Bounds on the spin states of a ligand-centred triangle of ions of spin 3/2, 1/2 and 1/2

The cluster has seven orbitals and nine electrons, with model parameters in eV:
- ion A: orbitals d₁, d₂ and d₃ at ε = −9; U = 6, J = 1
- ions B and C: orbital d₁ at ε = −1; U = 6
- ligand L: orbitals x and y at ε = −6; U = 4, J = 1.2
Each atom has Σ εᵢnᵢ + U Σ nᵢ↑nᵢ↓, plus Kanamori's (U − 5J/2)nᵢnⱼ − 2J Sᵢ·Sⱼ + J(c†ᵢ↑c†ᵢ↓cⱼ↓cⱼ↑ + h.c.) for each pair of its orbitals. The hopping −t Σσ (c†ᵢσ cⱼσ + h.c.) has t = 0.6 for A(d₁)–L(x); t = −0.3 for B(d₁)–L(x) and C(d₁)–L(x); t = 0.52 for B(d₁)–L(y); t = −0.52 for C(d₁)–L(y).

E(S) is this finite model's lowest energy with total spin S, measured from −32 eV, the rounded minimum without hopping. Which spin is lowest, and how much of the Hilbert space does a proof need?

Bounds are rounded outwards (lower ones down, upper ones up, after a tiny safety margin that can shift even round values). Unless stated otherwise, differences and percentages come from the printed numbers.

Write n(s) for an atom with n electrons and spin s. The atomic multiplets used below are
- A: 2(1) at −15; 3(3/2) at −18; 3(1/2) at −15; 4(1) at −13
- B and C: 0(0) at 0; 1(1/2) at −1; 2(0) at 4
- L: 2(1) at −11.6; 2(0) at −9.2 and −6.8; 3(1/2) at −12; 4(0) at −12

Sort the states of spin S into classes by the multiplet on each atom, merging classes that differ by a symmetry of the bond pattern. If a state's parts have lengths xₖ, then ⟨H⟩ ≥ Σ fₖxₖ² − 2Σ τₖₗxₖxₗ, where fₖ is class k's atomic energy and τₖₗ, for l < k, is the norm of the hopping between two classes. So this comparison matrix's lowest eigenvalue bounds E(S) from below. H also conserves the parity of the electron count in each of {A(d₁), B(d₁), C(d₁), L(x), L(y)}, A(d₂) and A(d₃), so each parity sector can have its own matrix, and E(S) is at least the least of their bounds. Numerically a lowest state lies in (odd, odd, odd) for S = 1/2, 3/2 and 5/2. There the matrix has 27 classes for S = 1/2, 20 classes for S = 3/2 and five classes for S = 5/2, of which the table lists the main ones.

class | A B C L | f | τ to earlier rows, S = 1/2 | τ to earlier rows, S = 3/2 | τ to earlier rows, S = 5/2 | x² at the bound, S = 3/2 | true weight
1 | 3(3/2) 1(1/2) 1(1/2) 4(0) | 0 | – | – | – | 0.951 | 0.959
2 | 3(1/2) 1(1/2) 1(1/2) 4(0) | 3 | – | – | no such state | 0.0006 | <10⁻⁵
3 | 3(3/2) 2(0) 1(1/2) 3(1/2) | 5 | 0.849 to 1 | 0.849 to 1 | 0.849 to 1 | 0.031 | 0.027
4 | 4(1) 1(1/2) 1(1/2) 3(1/2) | 5 | 0.600 to 1, 0.600 to 2 | 0.600 to 1, 0.600 to 2 | 0.600 to 1 | 0.015 | 0.013
5 | 3(3/2) 2(0) 0(0) 4(0) | 6 | no such state | 0.849 to 3 | no such state | 0.0006 | 0.0001
6 | 4(1) 1(1/2) 0(0) 4(0) | 6 | 0.949 to 4 | 0.949 to 4 | no such state | 0.0004 | 0.00004
7 | 2(1) 2(0) 1(1/2) 4(0) | 8 | 0.693 to 3 | 0.693 to 3 | no such state | 0.0002 | 0.00002
8 | 3(1/2) 2(0) 1(1/2) 3(1/2) | 8 | 0.849 to 2, 0.490 to 7 | 0.849 to 2, 0.490 to 7 | no such state | 0.00003 | <10⁻⁵
9 | 3(3/2) 2(0) 2(0) 2(1) | 10.4 | 0.849 to 3 | 0.849 to 3 | 0.849 to 3 | 0.0002 | <10⁻⁵
10 | 4(1) 2(0) 1(1/2) 2(1) | 10.4 | 0.346 to 3, 0.735 to 4, 0.600 to 8 | 0.600 to 3, 0.735 to 4, 0.490 to 8 | 0.600 to 3, 0.735 to 4 | 0.0004 | 0.0002
11 | 3(3/2) 2(0) 2(0) 2(0) | 12.8 | no such state | 0.849 to 3 | no such state | 0.0001 | 0.0001
12 | 4(1) 2(0) 1(1/2) 2(0) | 12.8 | 0.490 to 3, 0.735 to 4, 0.346 to 8 | 0.490 to 3, 0.735 to 4, 0.346 to 8 | no such state | 0.0002 | 0.00006
13 | 3(3/2) 2(0) 2(0) 2(0) | 15.2 | no such state | 0.849 to 3 | no such state | 0.0001 | 0.00002
14 | 4(1) 2(0) 1(1/2) 2(0) | 15.2 | 0.490 to 3, 0.671 to 4, 0.346 to 8 | 0.490 to 3, 0.671 to 4, 0.346 to 8 | no such state | 0.0001 | 0.00001
the rest | … | … | … | … | … | 0.00004 | <0.0001

With their entries unrounded, the whole matrices' lowest eigenvalues are at least −0.22069, −0.22860 and −0.21241. Next, keep all states below a cut in f. Alone they give an upper bound. Keeping their coupling to the rest, whose own block is replaced by floors from its comparison matrix, gives a lower bound. For S = 3/2 the cuts keep 2, 36, 80 and 193 of 224 states. The last row is a verified diagonalization, and the others took 1.5 s in all.

method | E(1/2) | E(3/2) | E(5/2)
classes by charge alone | ≥ −0.29507 | ≥ −0.29609 | ≥ −0.21277
classes by multiplet | ≥ −0.22269 | ≥ −0.23060 | ≥ −0.21277
classes by multiplet and parity | ≥ −0.22069 | ≥ −0.22860 | ≥ −0.21241
cut at 1 eV | [−0.221, 0.001] | [−0.229, 0.001] | [−0.213, 0.001]
cut at 6 eV | [−0.21795, −0.20754] | [−0.21845, −0.20754] | [−0.21153, −0.20754]
cut at 10 eV | [−0.21468, −0.20842] | [−0.21469, −0.20863] | [−0.21153, −0.20754]
cut at 16 eV | [−0.21310, −0.21306] | [−0.21341, −0.21338] | [−0.21153, −0.21152]
all states | [−0.213091, −0.213090] | [−0.213407, −0.213406] | [−0.211521, −0.211520]

For S = 3/2 the multiplet bound in the sector shown misses the last row's upper end by 0.015194 eV, or 7.1% of |E(3/2)|, which measures the gain from hopping. Making the true state's couplings between classes all negative accounts for <0.1% of the unrounded slack; that part is interference around loops of classes. The ground state is a quartet, and the doublet is 0.315 to 0.317 meV higher. Given its upper bound, the rows down to the cut at 16 eV already exclude the other spins shown.

With every hopping scaled, the bound by multiplet and parity and a numerical eigenvector give these brackets.

factor | E(1/2) | E(3/2) | E(5/2) | width/|E(3/2)|
0.25 | [−0.01353, −0.01349] | [−0.01356, −0.01349] | [−0.01350, −0.01349] | 0.52%
0.5 | [−0.05432, −0.05384] | [−0.05481, −0.05386] | [−0.05380, −0.05374] | 1.8%
1.5 | [−0.510, −0.471] | [−0.550, −0.473] | [−0.4681, −0.4640] | 16%
2 | [−0.943, −0.821] | [−1.057, −0.826] | [−0.810, −0.798] | 28%